Delsarte–Yudin and Cohn–Woo three-point bounds for 53 particles on the sphere S⁸ with the Coulomb repulsion 1/r

N = 53 classical particles lie on the unit sphere in ℝ⁹, and r is the chord between two. The energy E sums 1/r over all 1378 pairs, and E₀ is its minimum.

Bounds are rounded outwards (lower ones down, upper ones up). The percentages that pairs and triples leave or close come from the printed bounds.

With t = x·y = 1 − r²/2, a pair has f(t) = 1/(2 − 2t)^(1/2). The zonal polynomials of S⁸ are P₁ = t, P₂ = (9t² − 1)/8, P₃ = (11t³ − 3t)/8, P₄ = (143t⁴ − 66t² + 3)/80, … By the addition theorem, each structure factor S_k = 1 + (2/53) Σ_pairs P_k(t) is a sum of squares. For h = Σ c_k P_k,
E = 1404.5 c₀ − 26.5 h(1) + Σ_pairs (f − h) + 26.5 Σ_(k≥1) c_k S_k,
so E₀ ≥ 1404.5 c₀ − 26.5 h(1) if h ≤ f and c₁, c₂, … ≥ 0.

Where should h touch f? The uniform moments are ⟨t^j⟩ = 0, 1/9, 0, 1/33, … If S₁ to S_m vanished, a particle's 52 partners would have Σ t^j = 53⟨t^j⟩ − 1 = −1, 44/9, −1, 20/33, … up to j = m. Rule m, the Gauss or Radau quadrature for these sums, puts w partners at each root t of a polynomial. As f's derivatives are nonnegative, its Hermite interpolant there is an h ≤ f. Each has c_k ≥ 0, and proves E₀ ≥ 26.5 Σ w f. The last column is the rule's own 1 + Σ w P_(m+1)(t), which no real configuration can make negative. All entries are calculated from the unrounded t and w.
m | polynomial | t (w) | f(t) | lower bound | S_(m+1)
1 | 52t + 1 | −0.019 (52) | 0.7004 | 965.1 | −5.5
2 | (t + 1)(459t − 35) | −1 (4.61), 0.076 (47.39) | 0.5000, 0.7357 | 984.9 | −4.9
3 | 387t² + 72t − 35 | −0.408 (19.91), 0.222 (32.09) | 0.5960, 0.8015 | 996.085 | 0.040
At m = 4 the rule needs w = −0.043 at t = −1. Rule 3 has S₅ = 1.9, S₆ = 1.6, S₇ = 0.44, S₈ = 0.77, S₉ = 1.2, and nothing negative up to k = 16, so by duality those degrees add nothing.

For an explicit h of degree 3, round the nodes to −0.4, −0.4, 0.2, 0.2 (doubled where h is tangent). Calculated unrounded and shown to 6 decimals, f's divided differences are
order 0: 0.597614, 0.597614, 0.790569, 0.790569
order 1: 0.213434, 0.321592, 0.494106
order 2: 0.180264, 0.287523
order 3: 0.178766
h = 0.597614 + 0.213434(t + 0.4) + 0.180264(t + 0.4)² + 0.178766(t + 0.4)²(t − 0.2)
= 0.706109 + 0.357645t + 0.287523t² + 0.178766t³
= 0.738056 + 0.406399 P₁ + 0.255576 P₂ + 0.130012 P₃.
Here f − h = (t + 0.4)²(t − 0.2)² f⁽⁴⁾(ξ)/24 ≥ 0, h(1) = 1.53004 and E₀ ≥ 996.05.

Could real particles follow rule 3? Call its shells A, B. The polynomials ℓ_a = Σ ℓ_ak P_k that are 1 on shell a and 0 on the others are 0.3522 − 1.5884 P₁, 0.6478 + 1.5884 P₁. Sums of their products would be uniform averages, so a pair in shell c, at t, would carry 53 Σ ℓ_ak ℓ_bk P_k(t)/n_k − ℓ_a(1)δ_bc − ℓ_b(1)δ_ac triangles with the other sides a and b, where n_k = 1, 9 counts harmonics. The table uses the unrounded t and ℓ.
ab on c | Gram determinant | count
AA on A | 0.365 | 2.989
AB on A | 0.692 | 15.916
BB on A | 0.695 | 16.179
AA on B | 0.692 | 9.871
AB on B | 0.695 | 10.034
BB on B | 0.874 | 21.061
The counts aren't all integers. About one particle, each of its B partners would see others at azimuthal cosines −0.481 (×10.034), 0.182 (×21.061), so (from the unrounded values) their structure factors on S⁷ would start 0, 0, 0.02, 0.68, 1.97, 1.13.

For three distinct particles x, y, z let u = x·y, v = x·z, p = y·z − uv and q = (1 − u²)(1 − v²). The zonal polynomials of the azimuths about x become Q₀ = 1, Q₁ = p, Q₂ = (8p² − q)/7, Q₃ = (10p³ − 3pq)/7, Q₄ = (40p⁴ − 20p²q + q²)/21, Q₅ = (56p⁵ − 40p³q + 5pq²)/21, … Averaged over triples, M_k[i, j] = 51⟨u^i v^j Q_k⟩ + ⟨u^(i+j) (1 − u²)^k⟩ is positive semidefinite, by the same addition theorem, and the Gram determinant requires q ≥ p². A semidefinite program adds this up to total degree D, and interval arithmetic verifies its bound.
D | moments | nearest shells t (w) with w > 0.06, uncertified | lower bound | seconds
6 | 22 | −0.41 (19.9), 0.22 (32.1) | no gain | 0.2
8 | 40 | −0.41 (19.9), 0.22 (32.1) | no gain | 0.3
10 | 66 | −0.41 (19.9), 0.22 (32.1) | no gain | 0.7
12 | 101 | −0.41 (19.9), 0.22 (32.1) | no gain | 1.4

The best of 1000 numerical descents has, numerically, 9 kinds of site, with t from −0.528 to 0.370. Its verified energy gives 996.085 ≤ E₀ ≤ 996.665. Random positions average 1027.88, so the correlation energy (the amount that the upper bound saves) is 31.22. Pairs alone leave 1.9% of the correlation energy. Triples close 0% of that at D = 6, 0% at D = 8, 0% at D = 10 and 0% at D = 12, leaving 1.9%.